Electrons at fillings 1/4, 3/8 and 5/7 of graphene's N = 3 Landau level, near a stronger dielectric

Spin-polarized electrons on the infinite plane are confined to graphene's N = 3 Landau level, with ν particles per flux quantum. Lengths are in magnetic lengths ℓ, and energies in e²/ℓ. A half-space with 9 times the host's permittivity begins at distance 2, which gives each unit charge an image −0.8. The pair potential is v(r) = 1/r − 0.8/√(r² + 16), with transform v̂(k) = 2π(1 − 0.8 exp(−4k))/k. The level's form factor is F = 1 − (5/4)x + (1/4)x² − (1/96)x³, with x = k². We bound ε, the least interaction energy per particle less the uniform mean field, in this projected model.

Bounds are rounded outwards: lower ones and their terms down, and upper ones (the trial states' energies) up. Gaps and percentages come from the printed numbers.

The guiding centres Rⱼ have a structure factor s = ⟨|Σⱼ exp(ik·Rⱼ)|²⟩/N ≥ 0, averaged over angles and without the mean density's peak. Write x = k² and [f] = ∫s f exp(−x/2) dx. A particle has on average aₘ = 2ν − 2(−1)ᵐ + [Lₘ] ≥ 0 partners of relative angular momentum m, with Laguerre's Lₘ(x). The statistics make aₘ = 0 for even m. Pairs of holes can't be negative in number either, so aₘ ≥ 8 − 4/ν for odd m. With U = (1 − (5/4)x + (1/4)x² − (1/96)x³)² v̂/(4π), ε = ε₀ + [U]/2, where ε₀ = −½∫U exp(−x/2) dx = −0.23663, rounded down. Since s ≥ 0, any W ≤ U has [W] ≤ [U]. A certificate is a W whose moment the constraints bound from below. Interval arithmetic proves each inequality for all x > 0.

Those are the pair constraints. For three-fermion operators O, ⟨O†O + OO†⟩ ≥ 0 gives matrix conditions on the same unknowns. T2 is for a pair with odd m and a hole with angular momentum j about it, up to some m + j. Its diagonal is aₘ/4 + [ψ] ≥ 1, where ψ = 2(i!/(i + l)!) xˡ Lᵢ⁽ˡ⁾(x)² exp(−x/2), i = min(m, j) and l = |m − j|. T1 is for three particles, up to some total angular momentum, and starts with 3a₁ + a₃ ≥ 16 − 16/(3ν).

ν = 1/4.
W = 0.0698L₀ + 0.0273L₂ + 0.0185L₃ + 0.0371L₄ + 0.0349L₅ + 0.0186L₆ + 0.0038L₇ = 0.21 − 0.5712x + 1.0132x²/2 − 1.0209x³/6 + 0.6236x⁴/24 − 0.2263x⁵/120 + 0.0452x⁶/720 − 0.0038x⁷/5040 ≤ U

x | 0.5 | 1.1 | 2 | 4.6 | 7 | 10.5 | 15
U | 0.1282 | 0.0035 | 0.1200 | 0.0524 | 0.1624 | 1.762 | 1.443
W | 0.0313 | 0.0033 | 0.0921 | 0.0521 | 0.1292 | 1.758 | 0.9779

So [W] = 0.1912 − 0.42ν + 0.0185a₃ + 0.0349a₅ + 0.0038a₇, and ε ≥ −0.23663 + 0.04310 = −0.19353.

ν = 3/8. Use T2 for m = 1 and j = 1, with ψ = 2(1 − x)² exp(−x/2). The optimum with pair constraints alone violates it, with a₁/4 + [ψ] = 0.791.
W = 0.0373L₀ + 0.01085L₁ + 0.0149L₂ + 0.0228L₄ + 0.0259L₅ + 0.0143L₆ + 0.0021L₇ + 0.0434ψ = 0.12815 − 0.36185x + 0.6693x²/2 − 0.7097x³/6 + 0.4403x⁴/24 − 0.1558x⁵/120 + 0.029x⁶/720 − 0.0021x⁷/5040 + 0.0434ψ ≤ U

x | 0.5 | 1 | 2 | 5.2 | 7 | 11.8 | 15
U | 0.1282 | 0.0001 | 0.1200 | 0.0092 | 0.1624 | 2.265 | 1.443
W | 0.0341 | −0.0002 | 0.0832 | 0.0085 | 0.1390 | 2.256 | 1.233

So [W] = 0.1443 − 0.2563ν + 0.0259a₅ + 0.0021a₇ + 0.0434(a₁/4 + [ψ] − 1), and ε ≥ −0.23663 + 0.02409 = −0.21254.

ν = 5/7.
W = 0.0662L₀ + 0.0268L₂ + 0.0169L₃ + 0.0351L₄ + 0.0331L₅ + 0.0175L₆ + 0.0032L₇ = 0.1988 − 0.5376x + 0.9488x²/2 − 0.9503x³/6 + 0.5751x⁴/24 − 0.2053x⁵/120 + 0.0399x⁶/720 − 0.0032x⁷/5040 ≤ U

x | 0.5 | 1.1 | 2 | 4.9 | 7 | 10.9 | 15
U | 0.1282 | 0.0035 | 0.1200 | 0.0274 | 0.1624 | 1.949 | 1.443
W | 0.0302 | 0.0031 | 0.0863 | 0.0265 | 0.1325 | 1.941 | 1.017

So [W] = 0.02848 + 0.0169(a₃ − 12/5) + 0.0331(a₅ − 12/5) + 0.0032(a₇ − 12/5), and ε ≥ −0.23663 + 0.01424 = −0.22239.

Upper bounds come from Hartree–Fock states. Uniform occupation gives νε₀, and each density wave adds its direct energy less its exchange.

State | ν = 1/4 | ν = 3/8 | ν = 5/7
uniform occupation | −0.0591 | −0.0887 | −0.1690
stripes | −0.1538 (period 6.5) | −0.1770 (period 6.6) | −0.2066 (period 6.5)
triangular Wigner crystal | −0.1377 | −0.1428 | −0.1960 (of holes)
triangular crystal of 2-particle bubbles | −0.1703 | −0.1683 | −0.2109 (of holes)
triangular crystal of 3-particle bubbles | −0.1519 | −0.1822 | −0.2088 (of holes)
triangular crystal of 4-particle bubbles | −0.1117 | −0.1730 | −0.1967 (of holes)
triangular crystal of 5-particle bubbles | −0.0681 | −0.1541 | −0.1820 (of holes)

Optimized lower bounds follow, first from the pair constraints up to a given m, and last with one group of them left out.

Constraints | ν = 1/4 | ν = 3/8 | ν = 5/7 | Time
s ≥ 0 alone | −0.2367 | −0.2367 | −0.2367 | –
m ≤ 1 | −0.2367 | −0.2367 | −0.2367 | 0.1 s
m ≤ 3 | −0.2367 | −0.2367 | −0.2367 | 0.2 s
m ≤ 5 | −0.2225 | −0.2293 | −0.2318 | 0.1 s
m ≤ 7 | −0.1933 | −0.2159 | −0.2223 | 0.1 s
m ≤ 11 | −0.1916 | −0.2148 | −0.2218 | 0.1 s
m ≤ 15 | −0.1914 | −0.2146 | −0.2218 | 0.1 s
m ≤ 19 | −0.1914 | −0.2146 | −0.2218 | 0.2 s
pairs and T1 to 15 | −0.1914 | −0.2115 | −0.2218 | 0.3 s
pairs and T2 to 4 | −0.1914 | −0.2122 | −0.2218 | 0.2 s
pairs and T2 to 10 | −0.1903 | −0.2043 | −0.2200 | 0.9 s
pairs and T1 to 15 and T2 to 16 | −0.1891 | −0.2025 | −0.2198 | 1.8 s
m ≤ 19 without the statistics' zeros | −0.1918 | −0.2158 | −0.2219 | –
m ≤ 19 without aₘ ≥ 0 | −0.2351 | −0.2354 | −0.2218 | –
m ≤ 19 without hole pairs | – | – | −0.2361 | –

With gaps relative to the best trial state's gain over uniform occupation:
At ν = 1/4, −0.1891 ≤ ε ≤ −0.1703 (17%); T1 and T2 close 11% of the gap that pairs leave.
At ν = 3/8, −0.2025 ≤ ε ≤ −0.1822 (22%); T1 and T2 close 37% of the gap that pairs leave.
At ν = 5/7, −0.2198 ≤ ε ≤ −0.2109 (21%); T1 and T2 close 18% of the gap that pairs leave.

The first amplitudes at the relaxations' optima are uncertified, and 0 means under 0.0005.

m | 1 | 3 | 5 | 7
pseudopotential Vₘ | 0.202 | 0.175 | 0.158 | 0.0986
ν = 1/4: aₘ with pair constraints | 0.83 | 0 | 0 | 0
with T1 and T2 | 0.84 | 0 | 0 | 0
in the best trial state | 1.00 | 0.05 | 0.28 | 0.75
ν = 3/8: aₘ with pair constraints | 1.92 | 0 | 0 | 1.44
with T1 and T2 | 1.50 | 0.69 | 0.06 | 2.18
in the best trial state | 1.52 | 0.75 | 0.79 | 1.30
ν = 5/7: aₘ with pair constraints | 2.85 | 2.40 | 2.40 | 2.40
with T1 and T2 | 2.88 | 2.40 | 2.40 | 2.72
in the best trial state | 2.80 | 2.46 | 2.64 | 2.87